Si–H stretches of dichlorosilane with 4 quanta

In dichlorosilane (SMILES Cl[SiH2]Cl), take 2 Si–H bonds that share their Si atom, and no other motion. With Δrᵢ a bond's extension and Morse parameters a = 1.48 Å⁻¹, let xᵢ = aᵢΔrᵢ ∈ ℝ, pᵢ = −i∂/∂xᵢ and yᵢ = 1 − exp(−xᵢ). Masses, angles and B3LYP/def2-SVP force constants, rounded, give in cm⁻¹

H = 38(p₁² + p₂²) − p₁p₂ + 34200(y₁² + y₂²) + 580y₁y₂.

With eigenvalues E₀ ≤ E₁ ≤ … counted by multiplicity, enclose the cluster E₁₀ to E₁₄, in which the bonds share 4 quanta. All claims are about this model, not about experiment.

Bounds, including derived ones and the highest Ritz value, are rounded outwards (lower ones down, upper ones up), and the fraction paid for each cross term is rounded up. Percentages come from the printed numbers.

Uncoupled, the Morse levels are 2280.000(v + ½) − 38(v + ½)². In products of those states the cluster's diagonal energies are 10622.5 for |40⟩, |04⟩; 10852.4 for |31⟩, |13⟩; 10929.0 for |22⟩. Moving one quantum gives elements such as ⟨40|H|31⟩ = −9.3 and ⟨31|H|22⟩ = −11.4; for harmonic bonds 1 and 2 with a single quantum it would be −0.5·30.00 + 290/30.00 = −5.3, where 30.00 is √(34200/38). The eigenvalues of this block are the usual local-mode estimate, and are not bounds.

To count levels, pay for each cross term out of its two squares (2|ab| ≤ a² + b²). That leaves 0.986 of the pᵢ² terms and 0.991 of the yᵢ² terms, so H is at least a sum of Morse oscillators with levels 2253.773(v + ½) − 37.468(v + ½)². It gives E₁₀ ≥ 10500.7, which is 121 too low. But it has just 15 states with at most 4 quanta, and the lowest of the others, |05⟩, proves E₁₅ ≥ 12379.8.

That is 1447 above the highest Ritz value in those 15 products, 10932.82, so Temple's inequality, with that Ritz vector's variance, gives E₁₄ ≥ 10929.52. For the other levels it would divide by spacings inside the cluster. Lehmann's method needs only the outer gap: if (H − λ)(H − 12379.8) is negative on a j-dimensional space, then E_(15−j) > λ. The table gives the distance between Lehmann's and Ritz's bounds before rounding (but with their floating-point margins), for three levels and for the widest in the cluster, which is also given relative to the cluster's spread of 310.

quanta in the basis | functions | E₀ | E₁₀ | E₁₄ | widest | widest/spread | time
≤ 4 | 15 | 1.6×10⁻⁵ | 1.5 | 3.3 | 3.3 | 1.1% | 30 ms
≤ 6 | 28 | 2.6×10⁻⁷ | 0.21 | 0.35 | 0.45 | 0.15% | 30 ms
≤ 8 | 45 | 1.5×10⁻⁷ | 0.0038 | 0.0046 | 0.0070 | 0.0023% | 50 ms
≤ 10 | 66 | 1.8×10⁻⁷ | 0.00011 | 9.2×10⁻⁵ | 0.00012 | 3.9×10⁻⁵% | 60 ms

The best enclosures are 2261.02927 ≤ E₀ ≤ 2261.02928 and the following. The last column is the Ritz state's weight on products with all quanta in one bond, uncertified.

level | enclosure | block's eigenvalue | which is | weight
E₁₀ | [10621.4187, 10621.4189] | 10622.065 | too high | 1.00
E₁₁ | [10621.4289, 10621.4292] | 10622.075 | too high | 1.00
E₁₂ | [10848.3683, 10848.3686] | 10849.015 | too high | 0.002
E₁₃ | [10852.6094, 10852.6096] | 10853.246 | too high | 0.002
E₁₄ | [10931.6659, 10931.6661] | 10932.293 | too high | 2×10⁻⁵

The same calculation encloses the lower clusters. The lowest 2 levels of a cluster span [10.138, 10.139] with 1 quantum, [1.5869, 1.5870] with 2, [0.13529, 0.13531] with 3 and [0.01000, 0.01050] with 4. So for these Si–H bonds the span provably shrinks from 1 to 4 quanta.

Gaps and ratios use the printed bounds unless stated. Intermediate decimals and uncertified values are each rounded from full precision.